Second-order bounds on the quadrupole moment Θ_xx of H₂GeNH

H₂GeNH has a symmetric H₂Ge–N unit in the yz plane, with z pointing from Ge to N, and H′ turned about z by τ from the +y side. It has Ge–H = 1.54 Å, Ge–N = 1.71 Å, N–H′ = 1.03 Å, ∠HGeN = 123°, ∠GeNH′ = 109° and τ = 0°. Ĥ is the Coulomb Hamiltonian of 8 electrons (34 more are frozen) in 8 orbitals: 14a′² 15a′² 16a′² 5a″² of Hartree–Fock (RHF) in cc-pVDZ, and the lowest 4 of the 5 virtual combinations closest to the STO-3G space. Its rounded integrals define a finite-basis problem, not the continuum one. Energies are in Eh, with totals counted from E(RHF) = −2131.453 Eh. The Fock levels are 14a′ −0.557 (42% on N), 15a′ −0.497 (48% on H), 16a′ −0.404 (76% on N), 5a″ −0.355 (67% on N), 6a″ 0.162 (67% on Ge), 17a′ 0.280 (45% on H), 18a′ 0.454 (56% on Ge) and 19a′ 0.517 (58% on Ge). Percentages are uncertified weights of orbitals on sets of like atoms and, below, of vectors in excitations i → a of the RHF determinant (only the largest are listed).

ψ is the lowest of 924 ¹A′ states (in Cs), and A is the quadrupole moment Θ_xx, ½Σq(3x² − r²) over all charges q, about the centre of nuclear charge (in ea₀²). Operators are projected on these states. Enclose ⟨A⟩ in ψ with a width quadratic in the error of the trial states φ: configuration interaction with at most a given number of unpaired electrons, the seniority. A sharp floor under the second level may be used. Bounds are rounded outwards. Widths are taken from the printed bounds; other table entries, intermediate steps and diagnostics use unrounded values.

As exceptions, shares of the width and ratios quoted in the text come from the printed numbers. The bound s on the sine of φ's angle to ψ is rounded up.

The one-electron matrix of A has the rounded eigenvalues −2.5, 0.82, 1.44, 2.43, 2.77, 4.78, 5.33, 5.91, and the nuclei and frozen electrons add −24.20. Filling the unrounded ones from either end with 4 pairs gives A₋ = −19.9 ≤ A ≤ A₊ = 13.4. The second ¹A′ level (66% 5a″ → 6a″), rounded down, is β = 0.231. A verified Cholesky factorization of Ĥ − β plus a rank-one term proves that only ψ lies below it (this step needs the whole matrix, and is not timed below). Let E and a be the means in φ, r = (Ĥ − E)φ, σ = ‖r‖ and f = (A − a)φ. By Temple and Eckart, the sine of φ's angle to ψ is at most s = σ/√(σ² + (β − E)²).

For x ⊥ φ, subtracting [Ĥ, |x⟩⟨φ| − |φ⟩⟨x|] from A leaves ⟨A⟩ unchanged since ψ is an eigenstate (the hypervirial theorem). In φ, the mean becomes a′ = a − 2⟨r, x⟩ and the spread ρ = ‖f − Kx‖, where K is Ĥ − E projected off φ. Splitting ψ along and across φ then puts ⟨A⟩ between a′ ∓ 2sρ + s²(A∓ − a′ ∓ 2σ‖x‖), and solving Kx ≈ f removes the term linear in s.

Seniority 4 has E = −0.0614 and σ = 0.02097, so s = 0.02097/√(0.02097² + 0.2924²) ≈ 0.0716. It has a = 1.107, ‖f‖ = 4.679 and ⟨r, f⟩ = −0.00340. On f, K has mean 0.67448 and root mean square 0.71192, so the best multiple is x = (0.67448/0.71192²) f = 1.33 f, with ρ = 4.679×√(1 − (0.67448/0.71192)²) ≈ 1.50. With x minimizing ρ among m vectors f, Kf, …:
m | ms | ρ | ‖x‖ | a′ | 2sρ | lower | upper
0 | – | 4.68 | 0 | 1.107 | 0.669 | 0.3 | 1.9
1 | 3 | 1.50 | 6.23 | 1.116 | 0.214 | 0.79 | 1.40
2 | 7 | 0.939 | 7.32 | 1.112 | 0.134 | 0.86 | 1.32
4 | 11 | 0.439 | 8.42 | 1.115 | 0.0629 | 0.94 | 1.25
8 | 16 | 0.0618 | 8.94 | 1.115 | 0.00885 | 0.99 | 1.19
16 | 23 | 0.00144 | 8.97 | 1.115 | 0.000205 | 1.00 | 1.18
32 | 35 | 1.07×10⁻⁷ | 8.97 | 1.115 | 1.53×10⁻⁸ | 1.00 | 1.18

At m = 8 the bounds are 1.115 − 0.00885 − 0.00512×(21.01 + 0.38) and 1.115 + 0.00885 + 0.00512×(12.29 + 0.38). The two terms in ρ are then 8.8% of the width, against 84% at m = 0. The last x is 64% 5a″ → 6a″, 9.2% 14a′ → 18a′ and 9.1% 15a′ → 18a′, and its largest contributions to a′ − a are 0.0027 (14a′ 16a′ 5a″ → 6a″ 18a′ 19a′), 0.0020 (15a′ 16a′ 5a″ → 6a″ 18a′ 19a′) and 0.0016 (14a′ 16a′ 5a″ → 6a″ 17a′ 18a′).

Diagonalization gives 1.114, from which these errors are counted. Each row uses the first m within 15% of its best width, and the last column divides its width by 0.347, the distance from RHF's 1.461 to the uncertified true 1.114 (A₋ or A₊ marks a bound no better than that):
φ | dimension | σ | s | error of a | of the last a′ | width at m = 0 | m used | lower | upper | relative width
RHF | 1 | 0.252 | 0.737 | 0.35 | −0.12 | 32 | 2 | −15 | 13 | 81
seniority 0 | 70 | 0.178 | 0.562 | 0.27 | 0.0077 | 22 | 4 | −8 | 7 | 43
seniority 2 | 390 | 0.147 | 0.474 | 0.019 | 0.034 | 18 | 4 | −4.8 | 5.1 | 29
seniority 4 | 750 | 0.0210 | 0.0716 | −0.0077 | 0.00035 | 1.6 | 8 | 0.99 | 1.19 | 0.58
seniority 6 | 910 | 0.00874 | 0.0299 | 0.00028 | 4.5×10⁻⁵ | 0.60 | 16 | 1.095 | 1.126 | 0.089

From seniority 0 to seniority 6, s falls 19-fold, the plain width 37-fold and the corrected one 480-fold. The RHF value, 1.4614, is first excluded by seniority 4, and seniority 6 proves that correlation in this space lowers ⟨A⟩ by 0.335 to 0.367 ea₀². ⟨A⟩ is positive, as seniority 4 is the first to prove. Of the uncertified shift, −0.347, changes of occupation (chiefly 15a′ −0.021, 16a′ −0.022, 5a″ −0.080, 6a″ +0.080 and 17a′ +0.029) supply −0.133. The other −0.214 is off-diagonal, A_pq times the density matrix, with its largest term from 5a″–6a″ (2×2.44×(−0.0591) ≈ −0.29).

Changing Ge–N from 1.71 Å, with new orbitals, seniority 6 gives:
Ge–N | RHF | range | s | m | ρ | a′ | lower | upper
1.50 Å | 1.81 | [−16.9, 14.3] | 0.017 | 16 | 0.00035 | 1.5915 | 1.5863 | 1.5951
2.00 Å | 1.41 | [−23.5, 13.5] | 0.032 | 16 | 0.0055 | 0.658 | 0.633 | 0.671
2.30 Å | 2.55 | [−27.9, 15.4] | 0.12 | 16 | 0.028 | 0.91 | 0.53 | 1.12
2.70 Å | 2.41 | [−36.5, 20] | 0.20 | 16 | 0.13 | 0.4 | −1.1 | 1.3

So ⟨A⟩ falls at each step up to 2.00 Å.